Weighted clusters for a compass–Γ-type model on a six-coordinated trigonal net, K = (1, 1), Γ = 1

Spins 1/2 with Pauli matrices σ = (X, Y, Z) sit on an infinite six-coordinated trigonal net. Its 3D cell has three sites (A1 to A3), and A2(1,0,−1) is A2 shifted by (1,0,−1) cells. Each cell's nine bonds form two symmetry classes:
class 1, K₁ = 1: x-bonds A1–A2(1,0,−1), A1–A3(0,−1,0), A2–A3; y-bonds A1–A2, A1–A3(1,0,0), A2–A3(0,−1,1) (making a connected net)
class 2, K₂ = 1: z-bonds A1–A2(0,0,−1), A1–A3, A2–A3(0,0,1) (making triangles)
H = Σ K σᵞᵢσᵞⱼ + Γ Σ (σᵅᵢσᵝⱼ + σᵝᵢσᵅⱼ) counts each bond once, with Γ = 1. Here γ is the bond's own axis, and α and β are the other two. Bound the ground-state energy per site, e.

Bounds are rounded outwards (lower ones down, upper ones up), and a tiny safety margin can shift even round values. Unless stated otherwise, gaps and percentages come from the printed numbers.

Let k₁, k₂ be the means of ⟨σᵞσᵞ⟩ over each class and g₁, g₂ those of ⟨σᵅσᵝ + σᵝσᵅ⟩ over each class. Then e = 2k₁ + k₂ + 2g₁ + g₂. A symmetry that permutes the bonds' axes permutes X, Y and Z with them, by a rotation that includes time reversal if the permutation is odd. One bond is diagonal in Bell states, with levels −1, −1, −1, 3. Term by term, e ≥ −3 × 1 = −3.0000.

Any state bounds e from above. These repeat a unit along the given cell vectors, perhaps with commuting or disjoint gates on top, so that interval arithmetic can evaluate them on the infinite lattice.
optimized unit | repeated by | e ≤
six unentangled spins | (1,1,0) (1,0,−1) (0,1,−1) | −2 + 10⁻⁶
six spins with 18 commuting gates exp(−iθSᶻSᶻ), one a bond, in local axes | (1,1,0) (1,0,−1) (0,1,−1) | −2.0316
one 12-site cluster | (1,1,−2) (1,0,1) (0,1,1) | −2.0205
one 12-site cluster joined by three 4-site gates | (1,1,−1) (1,0,1) (1,−1,−1) | −2.0305

For Anderson's cluster bound, spread one cell's total couplings, 6 for k₁, 3 for k₂, 6 for g₁ and 3 for g₂, over the matching terms in a cluster, to make an operator W. Averaged over its symmetry copies, ⟨W⟩ = 3e in the ground state, so e ≥ λ/3 for its lowest eigenvalue λ. The weights can be tuned, and other terms added with weights that cancel over equivalent places, since neither changes that average. These are five of 38 clusters tried with tuned weights, each the best trade-off of bound and simplicity in its size range, except IV, picked as a weaker contrast:
I, A1 with four of its six neighbours: A1, A3, A2(0,0,−1), A2, A3(0,−1,0)
II, a class-2 triangle with three of its nine neighbours: A1, A3, A2(0,0,−1), A2, A1(−1,0,0), A3(0,−1,0)
III, A1 with its six neighbours and one further site: A1, A3, A2(0,0,−1), A1(−1,0,0), A2, A3(0,−1,0), A3(1,0,0), A2(1,0,−1)
IV, a class-2 bond with six of its eight neighbours: A1, A2(0,0,−1), A1(0,0,−1), A2(1,0,−1), A3(1,0,0), A3(0,0,−1), A2, A1(−1,0,0)
V, a triangle with seven of its eleven neighbours: A1, A2(0,0,−1), A3(0,−1,0), A3, A2, A1(−1,0,0), A1(0,0,−1), A2(1,0,−1), A3(1,0,0), A3(0,0,−1)

The table has certified lower bounds on e, with the number of free weights in brackets. The gap is from a row's best bound to the best trial state's energy, relative to that energy's magnitude, 2.0316.
cluster | sites | bonds by class | equal weights | tuned weights | added pair terms | added four-site terms | gap | seconds
I | 5 | 4+3 | −2.4255 | −2.4211 (4) | −2.3199 (24) | −2.3195 (63) | 14% | 0.6
II | 6 | 6+3 | −2.3195 | none free | none free | none free | 14% | <0.1
III | 8 | 8+4 | −2.4436 | −2.2995 (10) | −2.2389 (65) | not run | 10% | 11
IV | 8 | 6+3 | −3.0001 | −2.9127 (6) | −2.3034 (49) | not run | 13% | 4
V | 10 | 10+5 | −2.4474 | −2.2866 (12) | not run | not run | 13% | 8
On III, tuned weights close 35% of the gap from −2.4436 and added pair terms 15%.

Number the sites of III from 1 to 8. Each row's terms share its weight evenly.
for | terms | equal weight | mean in a ground state of that W | tuned weight
k₁ | 1–5, 1–6 | 1.5 | −0.540 | 1.42
k₁ | 1–7, 1–8 | 1.5 | −0.488 | 0.86
k₁ | 2–4, 3–4 | 1.5 | −0.245 | 2.31
k₁ | 2–5, 3–6 | 1.5 | −0.124 | 1.41
k₂ | 1–2, 1–3 | 1.5 | −0.044 | 2.01
k₂ | 2–3 | 0.75 | −0.613 | 0.84
k₂ | 7–8 | 0.75 | −0.497 | 0.15
g₁ | 1–5, 1–6 | 1.5 | −0.396 | 1.45
g₁ | 1–7, 1–8 | 1.5 | −0.495 | 0.95
g₁ | 2–4, 3–4 | 1.5 | −0.585 | 2.24
g₁ | 2–5, 3–6 | 1.5 | −0.814 | 1.36
g₂ | 1–2, 1–3 | 1.5 | −0.189 | 1.97
g₂ | 2–3 | 0.75 | −0.326 | 0.81
g₂ | 7–8 | 0.75 | −0.496 | 0.22
Equal weights let g₁ be −0.814 on 2–5 but −0.396 on the equivalent 1–5. Tuning gives these two terms the weights 0.68 and 0.73, and both means become −0.625 in a mixture of the tuned W's lowest states. With these rounded weights, interval Cholesky factorization proves W ≥ −6.8986, so e ≥ −2.2996. The table's −2.2995 comes from a separate certificate, with the weights tuned to seven decimals.

That optimum still tells apart operators that the lattice makes equivalent. Added terms equalize the sets (a), (b) and (c) in turn, each the best of up to four tried, using nine of the 55 further free weights.
set | added terms | mean just before its turn | weight
(a) | Z₁X₆, Z₁Y₅ | 0.253 | −0.17
(a) | X₁Z₈, Y₁Z₇ | 0.151 | −0.65
(a) | Z₃X₄, Z₂Y₄ | 0.282 | 0.43
(a) | Z₂X₅, Z₃Y₆ | 0.295 | 0.39
(b) | X₁Z₅, Y₁Z₆ | −0.259 | −0.13
(b) | Z₁X₇, Z₁Y₈ | −0.349 | −0.44
(b) | X₂Z₄, Y₃Z₄ | −0.159 | 0.3
(b) | X₃Z₆, Y₂Z₅ | −0.164 | 0.27
(c) | X₁Z₃, Y₁Z₂ | 0.279 | −0.15
(c) | Z₁X₂, Z₁Y₃ | 0.295 | −0.02
(c) | Z₂X₃, Y₂Z₃ | 0.274 | −0.26
(c) | Z₇X₈, Y₇Z₈ | 0.482 | 0.43
The 14 earlier weights are now 1.37, 1.19, 1.93, 1.51, 2.18, 0.96, −0.14, 1.59, 1.18, 1.84, 1.39, 2.07, 0.77, 0.16. With this rounding, W ≥ −6.7937, so e ≥ −2.2646, a gain of 0.035. With unrounded weights, the three steps bring 36%, 28% and 36% of the gain. The table's −2.2389 comes from a separate certificate, with all 65 free weights tuned to seven decimals.

The best lower bound is the table's entry for III with added pair terms, whose certificate isn't printed. So −2.2389 ≤ e ≤ −2.0316, which is 0.0316 to 0.2389 below the unentangled state's −2. Diagonalizing 12 sites with periods (1,1,−1) (1,0,1) (1,−1,−1) gives an uncertified −2.0400.
uncertified mean | optimum of cluster III | best trial state | difference × coefficient in e
k₁ | −0.3203 | −0.5254 | −0.4102
k₂ | −0.2488 | −0.0019 | 0.2469
g₁ | −0.5871 | −0.0005 | 1.1732
g₂ | −0.1753 | −0.9780 | −0.8027
The last column adds up to 0.2072, which differs from cluster III's gap of 0.2073 owing to rounding.

Retuning cluster III, without added terms, at other values of Γ gives these bounds, beside its uncertified means:
Γ | e ≥ | k₁ | k₂ | g₁ | g₂
0.25 | −1.5001 | −0.59 | −0.19 | −0.06 | −0.44
0.5 | −1.6790 | −0.48 | −0.23 | −0.39 | −0.20
0.75 | −1.9626 | −0.38 | −0.26 | −0.56 | −0.14
1.25 | −2.6757 | −0.24 | −0.23 | −0.66 | −0.25
1.5 | −3.0841 | −0.17 | −0.20 | −0.67 | −0.35
2 | −3.9629 | −0.09 | −0.18 | −0.70 | −0.40
Used as a trial state at another Γ, the original ground state has energy e + (2g₁ + g₂)(Γ − 1), which can't be below that row's bound. Since e ≤ −2.0316, Γ = 2 gives 2g₁ + g₂ ≥ (−3.9629 + 2.0316)/1 ≥ −1.932 and Γ = 0.25 gives 2g₁ + g₂ ≤ (−1.5001 + 2.0316)/(−0.75) ≤ −0.708.